Bounding an observable with 2-RDM conditions: 8 electrons in 6 orbitals of the molecule BN(O)F with its O–H7 bond stretched to 1.55 Å

The molecule BFH₃NO (SMILES BN(O)F), with its O–H7 bond stretched from 0.97 to 1.55 Å. Bond lengths in Å: N–O 1.35. We keep 8 electrons in 6 localized RHF/cc-pVDZ orbitals, and freeze the other 24. Filled in the mean field: 1 = σ(N–O), 2 = s(O), 3 = p(O), 4 = σ(O–H7). Empty: 5 = σ*(O–H7), 6 = σ*(N–O).

H = Σ h_pq E_pq + ½ Σ (pq|rs)(E_pq E_rs − δ_qr E_ps), where E_pq = a_p†a_q + b_p†b_q, and a and b annihilate up and down electrons. Our bounds are for this finite model, defined by these rounded integrals, with h_pq = h_qp, (pq|rs) = (qp|rs) = (rs|pq) and all others zero. Repulsion integrals under 15 were replaced by their mean field. All energies are in millihartree.
h11 = −5111, h22 = −5403, h33 = −4969, h44 = −4340, h55 = −3493, h66 = −4020, h12 = −363, h13 = 8, h14 = −232, h15 = 82, h16 = 847, h24 = −252, h25 = −24, h26 = 51, h34 = 5, h45 = −1147, h46 = 37, h56 = −51
(11|11) = 828, (11|22) = 558, (11|33) = 614, (11|44) = 487, (11|55) = 418, (11|66) = 754, (22|22) = 888, (22|33) = 739, (22|44) = 562, (22|55) = 486, (22|66) = 580, (33|33) = 771, (33|44) = 561, (33|55) = 476, (33|66) = 602, (44|44) = 615, (44|55) = 551, (44|66) = 478, (55|55) = 566, (55|66) = 416, (66|66) = 744
(12|12) = 31, (13|13) = 43, (14|14) = 26, (15|15) = 16, (16|16) = 209, (23|23) = 124, (24|24) = 61, (25|25) = 51, (26|26) = 57, (34|34) = 32, (35|35) = 18, (36|36) = 30, (45|45) = 186, (46|46) = 20, (56|56) = 17
(11|12) = 48, (11|14) = 33, (11|15) = −18, (11|16) = −18, (11|25) = −16, (11|26) = −77, (11|45) = 158, (11|46) = −25, (22|15) = −32, (22|16) = −175, (22|24) = −17, (22|25) = −26, (22|26) = 50, (22|45) = 212, (22|46) = 16, (22|56) = 41, (33|12) = 33, (33|14) = 22, (33|16) = −163, (33|24) = 19, (33|45) = 197, (33|56) = 17, (44|14) = 25, (44|16) = −118, (44|24) = 55, (44|25) = 41, (44|45) = 89, (55|16) = −90, (55|24) = 32, (55|25) = 32, (66|12) = 27, (66|14) = 24, (66|15) = −19, (66|26) = −56, (66|45) = 160, (66|46) = −19
(12|16) = −27, (12|24) = −15, (12|25) = −17, (12|26) = −36, (13|23) = 38, (13|36) = −29, (14|45) = 18, (14|46) = −20, (14|56) = −17, (16|45) = −71, (23|34) = 25, (23|36) = −26, (24|25) = 53, (24|26) = 19, (25|26) = 20, (34|35) = 22, (46|56) = 16

We want two-sided bounds on A = m2m4, a charge correlation of s(O) and σ(O–H7), in the lowest singlet. Which conditions matter for it? The variational 2-RDM (two-electron reduced density matrix) lower bound, or bootstrap, is a semidefinite program. Its unknowns are the one- and two-body moments (expectation values), and it minimizes ⟨H⟩ under conditions that the true state meets. The moments that it finds, the minimizer, need not be those of any state. They can be taken real, and averaged over spin rotations. We start with the sum rules ⟨N⟩ = 8, ⟨E_pq N⟩ = 8⟨E_pq⟩ and ⟨S²⟩ = 0, and with ⟨O†O⟩ ≥ 0 for every O that removes two electrons (the P condition), adds two (Q) or moves one (G). To bound A, we minimize ⟨A⟩ or ⟨−A⟩ instead, with the ceiling ⟨H⟩ ≤ −23172.79, which is just above the energy of the trial state. At each step we try further conditions, going on to larger ones, up to a limit, if none gains much. We shortlist them by their results, and from that list keep the cheapest that narrows the range at least two thirds as much as the best. Tables also give the gain in the energy bound.

For orbital 1, say, α1 = a1†a1, β1 = b1†b1, α1′ = 1 − α1, n1 = E11, m1 = 2 − n1, S1 is its spin, and z1, s1 and d1 project on zero, single and double occupation. A configuration lists the number of electrons in each orbital. We compare with a trial state, here the lowest singlet eigenvector, at −23172.798. Its main configurations, with their weights rounded down, are 222200 91.9%, 222020 5.4%, 022202 0.90%, 222110 0.43%, 212120 0.33%, 122111 0.31%. Numbers are computed in floating point unless they are called proved. Proved bounds are rounded outwards. Unproved energies and gains can be off by 1 in their last digit, as we round them so that they add up. Working uses the printed numbers, an expectation value given without working uses the unrounded moments, and a 0 may be a small number rounded.

The trial state has ⟨A⟩ = 0.00376. Adding λA to H, made Hermitian, would change its energy by λ⟨A⟩ − ½χλ² to second order, with χ = 0.0078 per hartree. So actual states with a small extra energy g can shift ⟨A⟩ by about √(2χg). P, Q and G bound the energy by −23174.966, which is g = 2.176 below the ceiling, and that suggests a range of ±0.00583. Diagonalizing H + λA for all λ shows that actual singlet states within that g shift it by −0.00357 and +0.00811 at most.

Step 1. The range is 0.00020 to 0.01797, a width of 0.01777. We always look at the end that is further from the trial state's value. Here that is the upper end, the minimizer of ⟨−A⟩. We show a few of the moments, rounded, in units of 10⁻⁴. We mostly pick ones that differ a lot from the trial state's, or that A or a test below depends on.
moment | meaning | trial state | minimizer
d6 | σ*(N–O) doubly occupied | 114 | 144
m2m4 | holes in s(O) times holes in σ(O–H7) | 38 | 180
m4n6 | holes in σ(O–H7) times electrons in σ*(N–O) | 72 | 342
n5n6 | electrons in σ*(O–H7) times electrons in σ*(N–O) | 72 | 400
S4·S6 | spin correlation of σ(O–H7) and σ*(N–O) | 4 | 23
E42 | an electron from s(O) to σ(O–H7) | 244 | 350
E52E54 | electrons from s(O) to σ*(O–H7) and from σ(O–H7) to σ*(O–H7) | 797 | 1071
Against the trial state, the minimizer changes the terms of H that move no electrons by +16.75. Among the others, it saves most on moving an electron from s(O) to σ(O–H7) (−3.77), then a pair from s(O) to σ*(N–O) (−2.26), then an electron from σ(O–H7) to σ*(O–H7) (−2.17).
With K = n5 + n6 electrons excited, ⟨K(K − 1)⟩/⟨K⟩ would be 1 for double excitations alone. It is 1.01 in the trial state and 1.35 in the minimizer, whose excitations come in larger bunches.

In the first two steps we search separately for broken equations ⟨[H, E_pq]⟩ = 0, and may reserve a numbered test for one of them, even if other kinds of test promise more. To find the other numbered tests, we scan thousands of simple inequalities at the minimizer, and pick a few that it breaks, favouring short ones with a large estimated gain.

(1) An eigenstate's energy doesn't change to first order when σ(O–H7) is rotated into s(O), so ⟨[H, E24]⟩ = 0. We write out the commutator's largest terms, with the moments as plain numbers, and add the others last.
⟨[H, E24]⟩ = ⟨201 m4 − 135 E52E54 − 389 E42 − 32 m4n5 + 110 z4 − 135 E52E45 − 65 E42n5 + …⟩ = 201(0.1348) − 135(0.1071) − 389(0.035) − 32(0.2614) + 110(0.0601) − 135(−0.0382) − 65(0.0662) + (−4.59) ≈ −6.47, which is impossible.

(2) The spin of σ(O–H7) can couple to σ*(N–O) only while that holds one electron, and S4·S6 is −¾ in a singlet and ¼ in a triplet. So S4·S6 ≤ ¼ s6.
⟨¼ s6 − S4·S6⟩ = ¼(47) − 23 = −11.25, which is impossible. The trial state gives 5.6.

(3) The spin of σ*(N–O) can't pair fully with σ(N–O) and σ*(O–H7) at once. They have spin j ≤ 1, and its product with a spin ½ is at least −(j + 1)/2. So S6·(S1 + S5) ≥ −s6.
⟨s6 + S1·S6 + S5·S6⟩ = 47 + (−26) + (−30) = −9, which is impossible. The trial state gives 6.3.

Erdahl's T2 condition is ⟨O†O + OO†⟩ ≥ 0 for any sum O of products of a creator followed by two annihilators. The three-body terms cancel. Three sets in braces give the orbitals for each of O's three factors. Doublet or quartet limits O to that spin. We can ask that a few orbitals have a positive reduced density matrix, with only the electron numbers and spins that the other orbitals can complete. Its higher moments are new unknowns, shared with any other condition on those orbitals. The Brillouin conditions are ⟨[H, E_pq]⟩ = 0, which holds in any eigenstate. The stability condition is ⟨[O†, [H, O]]⟩ ≥ 0 for every combination O of the E_pq, which keeps N and S and so can't lower the energy.
A condition's cost is its number of Lagrange multipliers: one for an equation or inequality, and r(r + 1)/2 for each spin block with r rows, which makes 2034 for P, Q and G.
To search for good orbitals for a type of condition, we estimate the gains of many choices for the end that we look at, solve with up to three of the most promising, and list the best for that end. Other candidates may just take the orbitals of a numbered test. In all we solve with 13 conditions, and list 10.
condition | cost | energy gain | least ⟨A⟩ | greatest ⟨A⟩ | width
(2) alone | 1 | 0.033 | 0.00021 | 0.01784 | 0.01763
(1) alone | 1 | 0.000 | 0.00103 | 0.01709 | 0.01606
(3) alone | 1 | 0.032 | 0.00021 | 0.01788 | 0.01767
density matrix of {4,6} | 15 | 0.035 | 0.00021 | 0.01784 | 0.01763
Brillouin conditions | 15 | 0.000 | 0.00115 | 0.01618 | 0.01503
quartet T2 on {4,5}†{1,5,6}{4,5,6} | 78 | 0.054 | 0.00029 | 0.01712 | 0.01683
density matrix of {4,5,6} | 91 | 0.221 | 0.00029 | 0.01625 | 0.01596
density matrices of {1,4,5}, {2,4,5} and {4,5,6} | 273 | 0.252 | 0.00030 | 0.01561 | 0.01531
T2 on {4,5}†{2,6}{1,4,5} | 378 | 0.046 | 0.00022 | 0.01683 | 0.01661
stability condition | 666 | 0.000 | 0.00020 | 0.01797 | 0.01777
The Brillouin conditions close 0% of the energy gap, but 15% of the range. We keep the Brillouin conditions.

Step 2. We look at the upper end, the minimizer of ⟨−A⟩.
moment | meaning | trial state | minimizer
d5 | σ*(O–H7) doubly occupied | 606 | 678
m2m4 | holes in s(O) times holes in σ(O–H7) | 38 | 162
n5n6 | electrons in σ*(O–H7) times electrons in σ*(N–O) | 72 | 378
S1·S5 | spin correlation of σ(N–O) and σ*(O–H7) | 3 | 22
E54² | a pair from σ(O–H7) to σ*(O–H7) | −4554 | −4733
⟨K(K − 1)⟩/⟨K⟩ is 1.33, against 1.01 in the trial state.

(4) This tests the amplitude for moving an electron from σ(O–H7) to σ*(O–H7) with the T2 operators u = b4†a4a5, v = b5†a4a5 and w = b6†a5a6, writing (u,v) for ⟨u†v + vu†⟩.
(u,u) = ⟨α4β4′α5 + α4′β4α5′⟩ = ⟨½ m4 − z4 + ⅔ S4·S5⟩ = ½(1366) − 619 + ⅔(−57) = 26
(v,v) = ⟨α4α5β5′ + α4′α5′β5⟩ = ⟨½ n5 − d5 + ⅔ S4·S5⟩ = ½(1465) − 678 + ⅔(−57) = 16.5
(w,w) = ⟨α5α6β6′ + α5′α6′β6⟩ = ⟨½ n6 − d6 + ⅔ S5·S6⟩ = ½(342) − 146 + ⅔(−32) ≈ 3.7
(u,v) = ⟨b5†b4α4′ − b5†b4α5⟩ = ⟨−½ E54n5 + ½ E54m4⟩ = −½(299) + ½(260) = −19.5
(u,w) = ⟨a4†b6†b4a6⟩ = ⟨−⅔ S4·S6⟩ = −⅔(23) ≈ −15.3
(v,w) = ⟨a6†b5†b6a4⟩ = ⟨⅙ E54n6 + ⅓ E64E56⟩ = ⅙(14) + ⅓(−57) ≈ −16.7
For O = u + v + w, (O,O) = 26 + 16.5 + 3.7 + 2(−19.5) + 2(−15.3) + 2(−16.7) ≈ −57, which is impossible. The trial state gives 16.3.

(5) The spin of σ*(O–H7) can couple to σ(N–O) only while that holds one electron. So S1·S5 ≤ ¼ s1.
⟨¼ s1 − S1·S5⟩ = ¼(49) − 22 = −9.75, which is impossible. The trial state gives 7.2.

T1 is like T2, but for products of three annihilators. T2′ extends T2 by letting each of its two squares add its own single annihilators, on any of the same orbitals, to O. A triangle inequality says that the probabilities of an occupation pattern on three spin orbitals and of its opposite have a nonnegative sum.
We solve with 12 conditions, and list 8.
condition | cost | energy gain | least ⟨A⟩ | greatest ⟨A⟩ | width
(4) alone | 1 | 0.058 | 0.00116 | 0.01587 | 0.01471
(5) for every choice of orbitals | 30 | 0.038 | 0.00115 | 0.01607 | 0.01492
T2 on {4,5,6}†{5}{4,6} | 99 | 0.071 | 0.00117 | 0.01582 | 0.01465
T1 on {1,5,6}{4,5,6}{4,5,6} | 163 | 0.210 | 0.00120 | 0.01495 | 0.01375
quartet T1 | 210 | 0.000 | 0.00115 | 0.01618 | 0.01503
all triangle inequalities | 440 | 0.006 | 0.00115 | 0.01617 | 0.01502
T2′ on {4,5,6}†{2}{1,2,4,5} | 541 | 0.000 | 0.00115 | 0.01416 | 0.01301
T2 on {1,6}†{4,5,6}{2,4,5,6} | 543 | 0.479 | 0.00125 | 0.01338 | 0.01213
We keep T2′ on {4,5,6}†{2}{1,2,4,5}.

Step 3. We look at the upper end, the minimizer of ⟨−A⟩.
moment | meaning | trial state | minimizer
d6 | σ*(N–O) doubly occupied | 114 | 143
n5 | electrons in σ*(O–H7) | 1304 | 1532
m2m4 | holes in s(O) times holes in σ(O–H7) | 38 | 142
n5n6 | electrons in σ*(O–H7) times electrons in σ*(N–O) | 72 | 343
E54² | a pair from σ(O–H7) to σ*(O–H7) | −4554 | −4754
⟨K(K − 1)⟩/⟨K⟩ is 1.27, against 1.01 in the trial state.

(6) W = S5·S6 − S4·S6 vanishes unless σ*(N–O) has an unpaired electron. If only orbital 5 has one too, W ≥ −¾, and if only 4 has, W ≥ −¼. If both have, W is 0 in the quartet and ±½√3 in the doublets. So, rounding down, W ≥ −⅞ s6.
⟨⅞ s6 + S5·S6 − S4·S6⟩ = ⅞(50) + (−34) − 24 = −14.25, which is impossible. The trial state gives 21.8.

(7) This tests the amplitude for moving an electron from σ(O–H7) to σ*(O–H7) with the T2 operators u = b6†a5a6, v = b1†a1a5 and w = b6†a4a6.
(u,u) = ⟨α5α6β6′ + α5′α6′β6⟩ = ⟨½ n6 − d6 + ⅔ S5·S6⟩ = ½(336) − 143 + ⅔(−34) ≈ 2.3
(v,v) = ⟨α1β1′α5 + α1′β1α5′⟩ = ⟨½ m1 − z1 + ⅔ S1·S5⟩ = ½(280) − 115 + ⅔(22) ≈ 40
(w,w) = ⟨α4α6β6′ + α4′α6′β6⟩ = ⟨½ n6 − d6 + ⅔ S4·S6⟩ = ½(336) − 143 + ⅔(24) = 41
(u,v) = ⟨a1†b6†b1a6⟩ = ⟨−⅔ S1·S6⟩ = −⅔(−27) = 18
(u,w) = ⟨a5†a4α6 − a5†a4β6⟩ = ⟨−⅙ E54n6 − ⅓ E64E56⟩ = −⅙(19) − ⅓(−70) ≈ 20.2
(v,w) = 0
For O = 4u − 2v − w, (O,O) = 16(2.3) + 4(40) + 41 − 16(18) − 8(20.2) + 4(0) ≈ −212, which is impossible. The trial state gives 83.

Braces limit O to some orbitals.
We solve with 15 conditions, and list 9.
condition | cost | energy gain | least ⟨A⟩ | greatest ⟨A⟩ | width
(6) alone | 1 | 0.011 | 0.00115 | 0.01410 | 0.01295
(7) with any coefficients | 6 | 0.047 | 0.00116 | 0.01391 | 0.01275
density matrix of {1,5,6} | 91 | 0.266 | 0.00124 | 0.01301 | 0.01177
(6) for every choice of orbitals | 120 | 0.049 | 0.00116 | 0.01407 | 0.01291
doublet T1 on {5,6}{1,4,5}{1,4,6} | 171 | 0.212 | 0.00120 | 0.01325 | 0.01205
T2′ on {5,6}†{1,5}{1,6} | 231 | 0.068 | 0.00117 | 0.01363 | 0.01246
all triangle inequalities | 440 | 0.006 | 0.00115 | 0.01414 | 0.01299
stability condition | 666 | 0.000 | 0.00115 | 0.01416 | 0.01301
T1 on {1,2,4,5,6} | 875 | 0.837 | 0.00149 | 0.01070 | 0.00921
We keep T1 on {1,2,4,5,6}.

Step 4. We look at the upper end, the minimizer of ⟨−A⟩.
moment | meaning | trial state | minimizer
n5 | electrons in σ*(O–H7) | 1304 | 1499
z3 | p(O) empty | 5 | 17
m2m4 | holes in s(O) times holes in σ(O–H7) | 38 | 107
m2n6 | holes in s(O) times electrons in σ*(N–O) | 41 | 90
E54² | a pair from σ(O–H7) to σ*(O–H7) | −4554 | −4745

(8) W = 2 S3·S5 + S3·S4 vanishes unless p(O) has an unpaired electron. If only orbital 5 has one too, W ≥ −3/2, and if only 4 has, W ≥ −¾. If both have, W is ¾ in the quartet and −¾ ± ½√3 in the doublets. So, rounding down, W ≥ −(13/8) s3.
⟨(13/8) s3 + 2 S3·S5 + S3·S4⟩ = (13/8)(9) + 2(−8) + (−3) ≈ −4.4, which is impossible. The trial state gives 0.2.

(9) An odd number of electrons in σ(N–O), s(O), p(O) and σ*(N–O) leaves a net spin. With Y = m1 + m2 + m3 − n6 − 1 and T = S1 + S2 − S3 + S6, Y + 2Tz is odd, so its square is at least 1, and averaging over rotations gives 3Y² + 4T² ≥ 3.
⟨Y²⟩ = ⟨1 − m1 − m2 − m3 + 3 n6 + 2 z1 + 2 z2 + 2 z3 + 2 d6 + 2 m1m2 + 2 m1m3 − 2 m1n6 + 2 m2m3 − 2 m2n6 − 2 m3n6⟩ = 9906
⟨T²⟩ = ⟨¾ s1 + ¾ s2 + ¾ s3 + ¾ s6 + 2 S1·S2 − 2 S1·S3 + 2 S1·S6 − 2 S2·S3 + 2 S2·S6 − 2 S3·S6⟩ = 58
⟨3Y² + 4T² − 3⟩ = 3(9906) + 4(58) − 30000 = −50, which is impossible. The trial state gives 38.

We solve with 17 conditions, and list 10. From a long list like this one we also drop some at random, but never the best of all for that end.
condition | cost | energy gain | least ⟨A⟩ | greatest ⟨A⟩ | width
(9) alone | 1 | 0.016 | 0.00149 | 0.01063 | 0.00914
(8) for every choice of orbitals | 120 | 0.050 | 0.00150 | 0.01061 | 0.00911
density matrices of {1,5,6}, {2,4,5} and {3,4,5} | 273 | 0.133 | 0.00156 | 0.00983 | 0.00827
density matrix of {1,2,3,6} | 507 | 0.268 | 0.00164 | 0.00990 | 0.00826
density matrices of {1,2,4,5} and {1,4,5,6} | 1014 | 1.049 | 0.00255 | 0.00584 | 0.00329
T2 on {1,4,5,6}†{4,5}{1,5,6} | 1200 | 0.273 | 0.00170 | 0.00997 | 0.00827
T1 on {1,6}{1,2,3,5,6}{2,3,4,5,6} | 1312 | 0.269 | 0.00165 | 0.01010 | 0.00845
all of T1 | 2695 | 0.408 | 0.00175 | 0.00950 | 0.00775
T2′ on {1,2,4,5,6}†{5,6}{1,4,5,6} | 2810 | 0.708 | 0.00207 | 0.00860 | 0.00653
T2 on {1,2,4,5,6}†{2,4,5}{2,4,5,6} | 3315 | 0.415 | 0.00176 | 0.00820 | 0.00644
We keep the density matrices of {1,2,4,5} and {1,4,5,6}.

For comparison, we add whole conditions to P, Q and G in place of ours.
condition | cost | energy gap | width | width with the Brillouin conditions too
all of T1 | 2695 | 0.923 | 0.00995 | 0.00806
all of T2′ | 30201 | 0.058 | 0.00215 | 0.00144

For the conditions that we kept, the Lagrange multipliers write A and −A as constants plus terms with nonnegative expectation values (sum-of-squares certificates, too long to print). Rounding them and the trial state, checking in exact arithmetic and rounding the result outwards proves 0.00255 ≤ ⟨A⟩ ≤ 0.00584.